Ground-state bootstrap of a Kerr oscillator with one- and two-photon driving

A bosonic mode a has, with no cut-off on the number of quanta,
  H = a†²a² − 4a†a − 0.25(a† + a) − 3(a†² + a²) − 0.1(a†³a + a†a³).
Bound its lowest eigenvalue E₀ on both sides.

Bounds, including derived ones, are rounded outwards (lower ones down, upper ones up). Widths and growth factors come from the printed numbers, and keep two significant digits.

Means are taken in a ground state, averaged over complex conjugation, so they are real. The equation of motion is
  [a, H] = −0.3a†²a + 2a†a² − 0.1a³ − 6a† − 4a − 0.25
For y(m, n) = ⟨a†ᵐaⁿ⟩, stationarity is the recursion
  −0.1(m − 3n) y(m + 2, n) + 2(m − n) y(m + 1, n + 1) − 0.1(3m − n) y(m, n + 2) + 0.3n(n + 19) y(m + 1, n − 1) + (m − n)(m + n − 5) y(m, n) − 0.3m(m + 19) y(m − 1, n + 1) + 0.25n y(m, n − 1) − 0.25m y(m − 1, n) + 0.1n(n − 1)(n + 28) y(m, n − 2) − 0.1m(m − 1)(m + 28) y(m − 2, n) = 0
Some of its first cases, as ⟨[O, H]⟩ = 0, are
  O = a: −0.1⟨a³⟩ + 1.7⟨a†a²⟩ − 10⟨a⟩ − 0.25 = 0
  O = a²: −0.2⟨a⁴⟩ + 4⟨a†a³⟩ − 0.6⟨a†²a²⟩ − 6⟨a²⟩ − 12.6⟨a†a⟩ − 0.5⟨a⟩ − 6 = 0
  O = a†a²: 0.1⟨a†a⁴⟩ + 1.5⟨a†²a³⟩ + 6⟨a³⟩ − 14.6⟨a†a²⟩ + 0.25⟨a²⟩ − 0.5⟨a†a⟩ − 6⟨a⟩ = 0
  O = a³: −0.3⟨a⁵⟩ + 6⟨a†a⁴⟩ − 0.9⟨a†²a³⟩ − 6⟨a³⟩ − 19.8⟨a†a²⟩ − 0.75⟨a²⟩ − 18.6⟨a⟩ = 0
No operator lowers the ground energy, so ⟨O†[H, O]⟩ ≥ 0:
  O = a: 0.4⟨a†a³⟩ − 2⟨a†²a²⟩ + 6⟨a²⟩ + 4⟨a†a⟩ + 0.25⟨a⟩ ≥ 0
  O = a†: −0.4⟨a†a³⟩ + 2⟨a†²a²⟩ − 6.6⟨a²⟩ − 0.25⟨a⟩ − 4 ≥ 0
  O = a†a: 0.4⟨a†a³⟩ + 12⟨a²⟩ + 0.25⟨a⟩ ≥ 0
  O = a²: 0.8⟨a†²a⁴⟩ − 4⟨a†³a³⟩ + 12.6⟨a†a³⟩ + 6⟨a†²a²⟩ + 0.5⟨a†a²⟩ + 6⟨a²⟩ ≥ 0
  O = a†²: −0.8⟨a†²a⁴⟩ + 4⟨a†³a³⟩ − 16.6⟨a†a³⟩ + 18⟨a†²a²⟩ − 0.5⟨a†a²⟩ − 34.8⟨a²⟩ − ⟨a⟩ − 12 ≥ 0

By themselves, squares O†O with O above degree 2 add nothing, since their leading terms can't cancel. They count in the rows that impose both ⟨O†O⟩ ≥ 0 and ⟨O†[H, O]⟩ ≥ 0. The table has the least and greatest ⟨H⟩ that the constraints allow, for all O up to a degree, from exactly checked semidefinite duals. The width between them is relative to 0.155, the best upper bound's gain over the best coherent state, whose energy is about −32.503.

constraints | free moments | lower | upper | width | seconds
squares only | 8 | −32.734 | none | — | 0.01
both, degree 2 | 9 | −32.734 | −11.619 | 140 | 0.03
both, degree 3 | 12 | −32.657760 | −28.737 | 25 | 0.06
both, degree 4 | 15 | −32.657696289 | −30.145 | 16 | 0.1
both, degree 5 | 18 | −32.657696286 | −30.145 | 16 | 0.2
both, degree 6 | 21 | −32.657696286 | −32.65727 | 0.0028 | 0.5
both, degree 7 | 24 | −32.657696286 | −32.657696285 | 6.5×10⁻⁹ | 0.7

A trial state with 70 oscillator states gives E₀ ≤ −32.657696285. With constraints left out at degree 6, and a looser tolerance that alone can cost up to 2×10⁻⁹, each bound's distance from the opposite end of the best interval, [−32.657696286, −32.657696285], grows by the factor in brackets:

restriction | lower | upper
O above degree 2 only annihilates | −32.6601 (×2.4×10⁶) | −30.123 (×5900)
O above degree 2 has at most one creation operator | −32.657696332 (×47) | −30.145 (×5900)
⟨O†[H, O]⟩ ≥ 0 only to degree 5, stationarity kept | −32.657696288 (×3.0) | −32.6491 (×20)
⟨O†O⟩ only to degree 5 | −32.657696287 (×2.0) | −32.486 (×400)

With ⟨H⟩ at most the trial state's energy, the constraints bound other means, beside uncertified values.

mean of | certified at degree 6 | an optimum with squares only
a†a | [6.38593, 6.38594] | 6.40
a†²a² | [39.66616, 39.66617] | 39.56
a† + a | [5.04931, 5.04932] | 4.86
a†² + a² | [12.55996, 12.55997] | 12.55

The best coherent state, rounded to a = 2.5, gives E₀ ≤ −32.500. The ratio ⟨a†²a²⟩/⟨a†a⟩² is in [0.9726, 0.9727], so the number distribution is narrower than Poisson's. The variance of a + a† is in [0.8361, 0.8364], below the vacuum's 1.